SU(4) electrons at fillings 1/5, 9/10 and 11/10 of graphene's N = 2 Landau level, between two metal gates

Electrons with four degenerate flavours on the infinite plane are confined to graphene's N = 2 Landau level, with ν particles per flux quantum. Lengths are in magnetic lengths ℓ, and energies in e²/ℓ. Metal planes lie at distance 4 on both sides. The pair potential is v(r) = Σⱼ (−1)ʲ/√(r² + 64j²), summed over all integers j, with transform v̂(k) = 2π tanh(4k)/k. The level's form factor is F = 1 − (3/4)x + (1/16)x², with x = k². We bound ε, the least interaction energy per particle less the uniform mean field, over all flavour states, in this projected model.

Bounds are rounded outwards: lower ones and their terms down, and upper ones (the trial states' energies) up. Gaps and percentages come from the printed numbers.

The guiding centres Rⱼ have a structure factor s = ⟨|Σⱼ exp(ik·Rⱼ)|²⟩/N ≥ 0, averaged over angles and without the mean density's peak. Write x = k² and [f] = ∫s f exp(−x/2) dx. A particle has on average aₘ = 2ν − 2(−1)ᵐ + [Lₘ] ≥ 0 partners of relative angular momentum m, with Laguerre's Lₘ(x). Swapping a pair's flavours gives −(−1)ᵐ, so the SU(4) generators' structure factor, also nonnegative, has moments [Lₘ]′ = 15/2 − (5/4)aₘ for even m and −15/2 + (3/4)aₘ for odd m. With U = (1 − (3/4)x + (1/16)x²)² v̂/(4π), ε = ε₀ + [U]/2, where ε₀ = −½∫U exp(−x/2) dx = −0.27441, rounded down. Since s ≥ 0, any W ≤ U has [W] ≤ [U], and any Y ≥ 0 has [Y] ≥ 0. A certificate is a W whose moment the constraints bound from below. Interval arithmetic proves each inequality for all x > 0.

ν = 1/5.
W = 0.112905L₀ + 0.0277625L₁ + 0.0638675L₂ + 0.0523125L₃ + 0.0268875L₄ + 0.0055025L₅ = 0.2892375 − 0.4474975x + 0.437155x²/2 − 0.2148875x³/6 + 0.0544x⁴/24 − 0.0055025x⁵/120 ≤ U
Y = 0.00002L₀ − 0.00001L₁ + 0.00001L₂ − 0.00001L₃ + 0.00001L₄ − 0.00001L₅ = 0.00001 + 0.00003x − 0.00006x²/2 + 0.00007x³/6 − 0.00004x⁴/24 + 0.00001x⁵/120 ≥ 0

x | 0.5 | 1 | 1.5 | 2.5 | 4 | 5.7 | 9.5 | 13.8
U | 0.2882 | 0.0488 | 0.0001 | 0.0742 | 0.2500 | 0.3243 | 0.0381 | 0.8769
W | 0.1158 | 0.0267 | 0.00004 | 0.0611 | 0.2377 | 0.3243 | −0.0279 | 0.8729
Y | 0.00002 | 0.00002 | 0.00002 | 0.00002 | 0.0001 | 0.0001 | 0.0005 | 0.0066

So [W] − [Y]′ = 0.23564 − 0.578475ν + 0.11293a₀ + 0.02777a₁ + 0.06388a₂ + 0.05232a₃ + 0.0269a₄ + 0.00551a₅, and ε ≥ −0.27441 + 0.05997 = −0.21444.

ν = 9/10. No short certificate was found that gains much.

ν = 11/10. No short certificate was found that gains much.

Upper bounds come from Hartree–Fock states with full flavours and one partly filled. Uniform occupation f of a flavour gives its particles fε₀. Each crystal starts as named and is iterated towards self-consistency, which changes its pattern where marked. One crystal with nearly the same aₘ as another is left out.

State | ν = 1/5 | ν = 9/10 | ν = 11/10
uniform occupation | −0.0548 | −0.2469 | −0.2519
stripes | −0.1602 (period 5.6) | −0.2566 (period 6.6) | −0.2598 (period 6.6)
triangular Wigner crystal | −0.1882 | −0.2598 (of holes) | −0.2625
triangular crystal of 2-particle bubbles | −0.1540 | – | −0.2614 (relaxed to a honeycomb)
triangular crystal of 3-particle bubbles | −0.1726 (relaxed to another pattern) | – | –

Optimized lower bounds follow, first from the pair constraints up to a given m, and last with one group of them left out.

Constraints | ν = 1/5 | ν = 9/10 | ν = 11/10 | Time
s ≥ 0 alone | −0.2745 | −0.2745 | −0.2745 | –
m ≤ 1 | −0.2745 | −0.2745 | −0.2745 | 0.03 s
m ≤ 3 | −0.2512 | −0.2745 | −0.2745 | 0.05 s
m ≤ 5 | −0.2142 | −0.2745 | −0.2745 | 0.07 s
m ≤ 7 | −0.2115 | −0.2745 | −0.2745 | 0.09 s
m ≤ 11 | −0.2115 | −0.2745 | −0.2745 | 0.2 s
m ≤ 15 | −0.2113 | −0.2745 | −0.2745 | 0.3 s
m ≤ 19 | −0.2111 | −0.2744 | −0.2745 | 0.3 s
m ≤ 18 without aₘ ≥ 0 | −0.2745 | −0.2745 | −0.2745 | –
m ≤ 19 without the flavour channel | −0.2111 | −0.2744 | −0.2745 | –

With gaps relative to the best trial energy:
At ν = 1/5, −0.2111 ≤ ε ≤ −0.1882 (12%); at maximal polarization, the pair constraints of the one partly filled flavour give ε ≥ −0.2108.
At ν = 9/10, −0.2744 ≤ ε ≤ −0.2598 (5.6%); at maximal polarization, the pair constraints of the one partly filled flavour give ε ≥ −0.2604.
At ν = 11/10, −0.2745 ≤ ε ≤ −0.2625 (4.6%); at maximal polarization, the pair constraints of the one partly filled flavour give ε ≥ −0.2630.